A sum of squares for the transverse-field Ising model on a star with six arms

Each site has a spin ½ with Pauli matrices X, Y, Z, and a string is a product of these. Enclose the lowest eigenvalue E₀ of
  (a) H = −4Z₁Z₂ − 4Z₁Z₃ − 4Z₁Z₄ − 4Z₁Z₅ − 4Z₁Z₆ − 4Z₁Z₇ − 3X₁ − 3X₂ − 3X₃ − 3X₄ − 3X₅ − 3X₆ − 3X₇
  (b) H = Z₁Z₂ + Z₁Z₃ + Z₁Z₄ + Z₁Z₅ + Z₁Z₆ + Z₁Z₇ − X₁ − X₂ − X₃ − X₄ − X₅ − X₆ − X₇

Bounds are rounded outwards (lower ones down, upper ones up). Unless stated otherwise, percentages come from the rounded numbers as printed.

(a) Giving each term its own lowest eigenvalue, E₀ ≥ −45. The aim is to write the energy as a constant plus squares A†A, whose means cannot be negative. H is unchanged by the site permutations (2 3 4 5 6 7) and (2 3). Average the ground state over the group that these generate, and write ≃ between operators that then have equal means. Then H ≃ −24Z₁Z₂ − 3X₁ − 18X₂. In A†A, two strings with real coefficients leave a cross term only if they commute, and a relative factor i reverses that. Take
  A₁ = 1 − 5X₁ − 2iZ₁Y₃ − 2iZ₁Y₄ + iZ₁Y₆ − 4iY₁Z₇
    A₁†A₁ = 51 − 10X₁ + 20Y₁Y₃ + 20Y₁Y₄ − 10Y₁Y₆ − 40Z₁Z₇ + 8Y₃Y₄ − 4Y₃Y₆ − 4Y₄Y₆ ≃ 51 − 10X₁ + 30Y₁Y₂ − 40Z₁Z₂
  A₂ = 7Z₁ − 9Z₄ − iY₁ + 6iY₄
    A₂†A₂ = 167 − 126Z₁Z₄ − 14X₁ − 108X₄ − 12Y₁Y₄ ≃ 167 − 126Z₁Z₂ − 14X₁ − 108X₂ − 12Y₁Y₂
Let W = 2A₁†A₁ + 5A₂†A₂, and compare it with the energy term by term:
operator | coefficient in W | in 30H
Z₁Z₂ | 2·(−40) + 5·(−126) = −710 | −720
X₁ | 2·(−10) + 5·(−14) = −90 | −90
X₂ | 5·(−108) = −540 | −540
Y₁Y₂ | 2·30 + 5·(−12) = 0 | 0
1 | 2·51 + 5·167 = 937 | 0
So 30H ≃ W − 937 − 10Z₁Z₂. As ⟨W⟩ ≥ 0 and no string's mean exceeds 1 in size, E₀ ≥ (−937 − 10)/30 = −947/30 ≥ −31.5667.

For an upper bound, take these blocks side by side (unnormalized, with Z = 1 on ↑):
  |↓↑⟩ + 3|↓↓⟩ on sites 1 and 6, with ⟨X₁⟩ = 0, ⟨Z₁⟩ = −1, ⟨X₆⟩ = 3/5, ⟨Z₁Z₆⟩ = 4/5
  |↑⟩ + 3|↓⟩ on site 2, with ⟨X₂⟩ = 3/5, ⟨Z₂⟩ = −4/5
  |↑⟩ + 3|↓⟩ on site 3, with ⟨X₃⟩ = 3/5, ⟨Z₃⟩ = −4/5
  |↑⟩ + 3|↓⟩ on site 4, with ⟨X₄⟩ = 3/5, ⟨Z₄⟩ = −4/5
  |↑⟩ + 3|↓⟩ on site 5, with ⟨X₅⟩ = 3/5, ⟨Z₅⟩ = −4/5
  |↑⟩ + 3|↓⟩ on site 7, with ⟨X₇⟩ = 3/5, ⟨Z₇⟩ = −4/5
A term's mean is the product of its parts' means in the blocks. This gives ⟨H⟩ = −4·(−1)·(−4/5) − 4·(−1)·(−4/5) − 4·(−1)·(−4/5) − 4·(−1)·(−4/5) − 4·(4/5) − 4·(−1)·(−4/5) − 3·(3/5) − 3·(3/5) − 3·(3/5) − 3·(3/5) − 3·(3/5) − 3·(3/5) = −30.

Hence −31.5667 ≤ E₀ ≤ −30, a gap of 5.2% of the trial energy's depth below the spectrum's mean (at 0). Numerically (uncertified) E₀ ≈ −30.4075, so the lower bound has 74% of the slack. Of the unrounded lower bound's slack in the ground state, in shares rounded to add up, the squares in turn hold 90%, 3%, and the leftover terms 7%.

(b) Term by term, E₀ ≥ −13. Average as before. Then H ≃ 6Z₁Z₂ − X₁ − 6X₂. Take
  A₁ = 2 − 4X₁ + 2iZ₁Y₃ + 3iY₁Z₇
    A₁†A₁ = 33 − 16X₁ − 16Y₁Y₃ + 24Z₁Z₇ ≃ 33 − 16X₁ − 16Y₁Y₂ + 24Z₁Z₂
  A₂ = 7Z₁ + 11Z₄ − iY₁ − 8iY₄
    A₂†A₂ = 235 + 154Z₁Z₄ − 14X₁ − 176X₄ + 16Y₁Y₄ ≃ 235 + 154Z₁Z₂ − 14X₁ − 176X₂ + 16Y₁Y₂
Let W = A₁†A₁ + A₂†A₂:
operator | in W | in 30H
Z₁Z₂ | 24 + 154 = 178 | 180
X₁ | −16 − 14 = −30 | −30
X₂ | −176 | −180
Y₁Y₂ | −16 + 16 = 0 | 0
1 | 33 + 235 = 268 | 0
So 30H ≃ W − 268 + 2Z₁Z₂ − 4X₂. Thus E₀ ≥ (−268 − 2 − 4)/30 = −137/15 ≥ −9.1334.

For an upper bound, take these blocks side by side:
  |↑⟩ + 7|↓⟩ on site 1, with ⟨X₁⟩ = 7/25, ⟨Z₁⟩ = −24/25
  2|↑⟩ + |↓⟩ on site 2, with ⟨X₂⟩ = 4/5, ⟨Z₂⟩ = 3/5
  2|↑⟩ + |↓⟩ on site 3, with ⟨X₃⟩ = 4/5, ⟨Z₃⟩ = 3/5
  2|↑⟩ + |↓⟩ on site 4, with ⟨X₄⟩ = 4/5, ⟨Z₄⟩ = 3/5
  2|↑⟩ + |↓⟩ on site 5, with ⟨X₅⟩ = 4/5, ⟨Z₅⟩ = 3/5
  2|↑⟩ + |↓⟩ on site 6, with ⟨X₆⟩ = 4/5, ⟨Z₆⟩ = 3/5
  2|↑⟩ + |↓⟩ on site 7, with ⟨X₇⟩ = 4/5, ⟨Z₇⟩ = 3/5
This gives ⟨H⟩ = (−24/25)·(3/5) + (−24/25)·(3/5) + (−24/25)·(3/5) + (−24/25)·(3/5) + (−24/25)·(3/5) + (−24/25)·(3/5) − 7/25 − 4/5 − 4/5 − 4/5 − 4/5 − 4/5 − 4/5 = −8.536.

Hence −9.1334 ≤ E₀ ≤ −8.536, a gap of 7.0% of the trial energy's depth below the spectrum's mean (at 0). Numerically E₀ ≈ −8.7475, so the lower bound has 65% of the slack. The squares hold 81%, 5%, and the leftover terms 14%.